The first light-hole miniband of a GaAs/AlGaAs superlattice with eight layers in 34.5 nm

At zero in-plane momentum, a light hole's envelope u(z) has H = −(d/dz) p (d/dz) + V, with p = (38.1/m) meV nm² for a relative mass m. These model layers repeat without end:

layer | material | d (nm) | V (meV) | m
1 | Al0.4Ga0.6As | 2 | 200 | 0.13
2 | GaAs | 6 | 0 | 0.09
3 | Al0.4Ga0.6As | 1 | 200 | 0.13
4 | GaAs | 6 | 0 | 0.09
5 | Al0.4Ga0.6As | 2.5 | 200 | 0.13
6 | GaAs | 8 | 0 | 0.09
7 | Al0.4Ga0.6As | 1 | 200 | 0.13
8 | GaAs | 8 | 0 | 0.09

Enclose miniband 1 for all Bloch vectors, in meV.

All bounds are rounded outwards (lower ones down, upper ones up). Widths, gaps and percentages come from the printed bounds.

A free (Neumann) cut lets u jump, so it can only lower the levels. A hard (Dirichlet) one forces u = 0, and can only raise them. Neither leaves any dependence on the Bloch vector. Cutting all eight interfaces leaves boxes with levels V + p(jπ/d)², from j = 0 if free and j = 1 if hard. Here p ≈ 293.1, 423.3, 293.1, 423.3, 293.1, 423.3, 293.1, 423.3 and pπ²/d² ≈ 723, 116, 2893, 116, 463, 65.3, 2893, 65.3. Rounded outwards, the free levels start 0, 0 and the hard ones 66, 66.

Cutting through the middles of layers 1, 3, 5 and 7 leaves four wells.

between layers | lowest free levels ≥ | lowest hard levels ≤
1 and 3 | 28.57 | 67.87
3 and 5 | 29.98 | 65.09
5 and 7 | 21.33 | 41.61, 167.87
7 and 1 | 20.45, 96.37 | 43.03

Sorted, these put miniband 1 in [20.45, 41.61] and miniband 2 above 21.33, which doesn't separate them.

Each level is certified by a count. A layer's solution with end values u and w gives ⟨H − E⟩ = a(u² + w²) − 2buw, where q = √(|E − V|/p), a = pq cot qd and b = pq/sin qd (hyperbolic if E < V). Adding these forms gives an exact Schur complement, a cyclic matrix in which neighbouring interfaces couple by −b (the last by +b if u is antiperiodic). So the levels below E number Σ ⌊qd/π⌋, over layers with E > V, plus that matrix's negative pivots (Wittrick–Williams).

By Floquet theory the bottom of miniband 1 is the first periodic level. At E = 22.3, with p and q unrounded in the later columns:

layer | E − V | q | qd | a | b
1 | −177.7 | 0.7787 | 1.557 | 249.413 | 100.633
2 | 22.3 | 0.2295 | 1.377 | 19.060 | 99.013
3 | −177.7 | 0.7787 | 0.779 | 350.046 | 265.429
4 | 22.3 | 0.2295 | 1.377 | 19.060 | 99.013
5 | −177.7 | 0.7787 | 1.947 | 237.704 | 66.508
6 | 22.3 | 0.2295 | 1.836 | −26.402 | 100.685
7 | −177.7 | 0.7787 | 0.779 | 350.046 | 265.429
8 | 22.3 | 0.2295 | 1.836 | −26.402 | 100.685

From the interface before layer 1, the diagonal is 223.011, 268.473, 369.106, 369.106, 256.764, 211.302, 323.644, 323.644 and the corner entry −100.685. These rounded entries have pivots 223, 223, 325, 152, 192, 188, 270, 0.22, of the same signs as the exact ones, so the count is 0 + 0 = 0 and the bottom is above 22.3.

The top of miniband 1 is the first antiperiodic level. At E = 22.68:

layer | E − V | q | qd | a | b
1 | −177.32 | 0.7778 | 1.556 | 249.220 | 100.709
2 | 22.68 | 0.2315 | 1.389 | 18.035 | 99.632
3 | −177.32 | 0.7778 | 0.778 | 349.929 | 265.484
4 | 22.68 | 0.2315 | 1.389 | 18.035 | 99.632
5 | −177.32 | 0.7778 | 1.945 | 237.490 | 66.582
6 | 22.68 | 0.2315 | 1.852 | −28.272 | 101.983
7 | −177.32 | 0.7778 | 0.778 | 349.929 | 265.484
8 | 22.68 | 0.2315 | 1.852 | −28.272 | 101.983

From the interface before layer 1, the diagonal is 220.948, 267.255, 367.964, 367.964, 255.525, 209.218, 321.657, 321.657 and the corner entry 101.983. These rounded entries have pivots 221, 221, 323, 150, 189, 186, 266, −0.18, of the same signs as the exact ones, so the count is 0 + 1 = 1 and the top is below 22.68.

Bisecting on the same count gives the levels for each choice of cut:

cut at | bottom ≥ | top ≤ | excess over the last row's width | time
every interface | 0 | 66 | 1.8×10⁴% | –
every barrier | 20.45 | 41.61 | 5729% | 0.3 s
middle of layer 1 only | 21.44 | 23.85 | 564% | 0.1 s on average
middle of layer 2 only | 22.274 | 22.830 | 53% | –
middle of layer 3 only | 22.291 | 22.691 | 10% | –
middle of layer 4 only | 22.302 | 22.684 | 5.2% | –
middle of layer 5 only | 21.78 | 23.31 | 321% | –
middle of layer 6 only | 19.92 | 27.69 | 2040% | –
middle of layer 7 only | 22.22 | 30.83 | 2272% | –
middle of layer 8 only | 20.08 | 28.51 | 2222% | –
no cut | 22.309 | 22.672 | – | 0.1 s

The free cut in layer 1 loses about 0.87 at the bottom. Adding γu² just after it and subtracting γu² just before it changes nothing in the uncut crystal, but makes the bound 22.021 at γ = −51, 22.307 at γ = −100 and −7.104 at γ = −200 meV nm. These γ are chosen from the uncut crystal's edge state, as about half, once and twice its p(du/dz)/u ≈ −102 there.

With no cut, the bottom is also at most 22.310 and the top at least 22.671, so the width lies in [0.361, 0.363]. Miniband 2 starts in [30.936, 30.937], so the gap above lies in [8.264, 8.266].